Quantum bond vibrations in an acyclic C₁₄H₁₆²⁻ skeleton

In a Su–Schrieffer–Heeger model without Coulomb terms, 16 π electrons in all, each of spin ½, move on 14 carbon atoms, bonded along 1–2–3–4–5–6–7–8–9–10, 6–13–14, 7–11–12. The one-electron matrix h has −t on each of the 13 bonds, and each t is the coordinate of its own untruncated oscillator, with the potential (t − 1)²/κ and the quantum ω. In units of an unstrained bond's hopping, κ = 0.6 and ω = 0.1. Enclose the ground energy E, counted from the free oscillators' zero-point energy.

Bounds are rounded outwards (lower ones down, upper ones up), and both terms of a bond's energy are rounded so as to lower it. The tables' gaps come from the printed numbers.

At t = 1, det(x + h) = (x − 1)(x + 1)(x¹² − 12x¹⁰ + 52x⁸ − 100x⁶ + 82x⁴ − 21x² + 1). The occupied Hückel levels are −2.199, −1.749, −1.486, −1.226, −1.000, −0.577, −0.247, 0.247, which give −16.474. A Lewis structure that doubles 1–2, 3–4, 5–6, 7–8, 9–10, 11–12, at t = 1.6, gives E ≤ −6·2.6 = −15.6.

At any geometry the electrons' energy is at least −tr|X| + 2μ, with X = h − μ, and tr|X| ≤ tr(A + XA⁻¹X)/2 for every matrix A > 0. That is quadratic in the t's, so H lies above a set of softened harmonic oscillators. For μ = 0 and a diagonal A, each atom adds −A/2. A bond gains −ct², with c the mean of 1/A on its two atoms, and its ground energy is −c/(1 − κc) + (ω/2)(√(1 − κc) − 1).
A = 2, as in McClelland's bound, gives E ≥ −14·1 − 13(0.7143 + 0.0082) = −23.3925. Better, take A = 1.5 on the four atoms with one bond, 2 on the eight atoms with two bonds and 2.4 on the two atoms with three bonds:
four bonds of type 1–2: c = 7/12, 1 − κc = 13/20, energy −0.8975 − 0.0097
four bonds of type 2–2: c = 1/2, 1 − κc = 7/10, energy −0.7143 − 0.0082
four bonds of type 2–3: c = 11/24, 1 − κc = 29/40, energy −0.6322 − 0.0075
one bond of type 3–3: c = 5/12, 1 − κc = 3/4, energy −0.5556 − 0.0067
So E ≥ −(4·1.5 + 8·2 + 2·2.4)/2 − 4·0.9072 − 4·0.7225 − 4·0.6397 − 1·0.5623 = −23.0399.

From above, relaxing the bonds to t = 1 + κp, with p the bond order, moves the levels to −2.93, −2.40, −2.06, −1.78, −1.48, −0.91, −0.34, 0.34, at an elastic cost of 3.331. From the unrounded levels, that determinant gives E ≤ −19.777, and mixing in states with one phonon and one electron–hole pair gives E ≤ −19.820 (30 ms). The unrounded levels' HOMO–LUMO gap goes from 0.330 to 0.570. The tables give upper minus lower bound relative to the upper bound's gain over Hückel, here 3.346. The choice A = |X|, with μ at the Fermi level, makes the inequality exact at one geometry. At the relaxed one its diagonal is 1.36, 1.93, 1.72, 1.84, 1.75, 2.04, 2.07, 1.69, 1.94, 1.36, 1.89, 1.44, 1.90, 1.42. The first two rows are worked above, and each later bound is a separate certificate with a full matrix A.
A | E ≥ | gap
a number | −23.3925 | 107%
by number of bonds | −23.0399 | 96%
|X| with every t ≈ 1.38 | −38.372 | 554%
|X| at the relaxed geometry | −20.024 | 6.1%
optimized (30 ms) | −20.005 | 5.5%

At the relaxed geometry the comparison potential touches the true one and is convex, so for classical nuclei that geometry is the global minimum (to 10⁻⁶ in energy). The optimized A leaves frequencies of 0.49, 0.52, 0.55, 0.56, 0.58, 0.62, 0.67, 0.71, 0.78, 0.80, 0.81, 0.82, 0.84 times ω. Against the determinant it loses 0.228, 6.1% of that in the potential's minimum and 93.9% in zero-point energy, while the phonon admixture gains 0.043. Uncertified:
bonds | Hückel p | relaxed t | mean t in the lower bound
1–2 | 0.77 | 1.48 | 1.48
2–3 | 0.58 | 1.34 | 1.33
3–4 | 0.59 | 1.34 | 1.35
4–5 | 0.69 | 1.43 | 1.41
5–6 | 0.49 | 1.27 | 1.29
6–7 | 0.54 | 1.35 | 1.32
6–13 | 0.48 | 1.27 | 1.27
7–8 | 0.56 | 1.34 | 1.34
7–11 | 0.45 | 1.23 | 1.25
8–9 | 0.59 | 1.33 | 1.33
9–10 | 0.77 | 1.48 | 1.47
11–12 | 0.87 | 1.55 | 1.53
13–14 | 0.84 | 1.52 | 1.51

one change | range of relaxed t | E ≥, relaxed A | E ≥, optimized A | E ≤ | gap
ω = 0.03 | as above | −19.852 | −19.850 | −19.791 | 1.8%
ω = 0.3 | as above | −20.515 | −20.399 | −19.890 | 15%
ω = 0.5 | as above | −21.006 | −20.752 | −19.947 | 23%
ω = 1 | as above | −22.234 | −21.545 | −20.057 | 42%
κ = 0.1 | 1.04 to 1.09 | −17.068 | −17.067 | −17.030 | 6.7%
κ = 0.2 | 1.09 to 1.18 | −17.660 | −17.657 | −17.586 | 6.4%
κ = 0.3 | 1.13 to 1.27 | −18.251 | −18.245 | −18.143 | 6.1%
κ = 1.2 | 1.39 to 2.13 | unstable | −23.541 | −23.198 | 5.1%
κ = 1.5 | 1.45 to 2.43 | unstable | −25.341 | −24.900 | 5.2%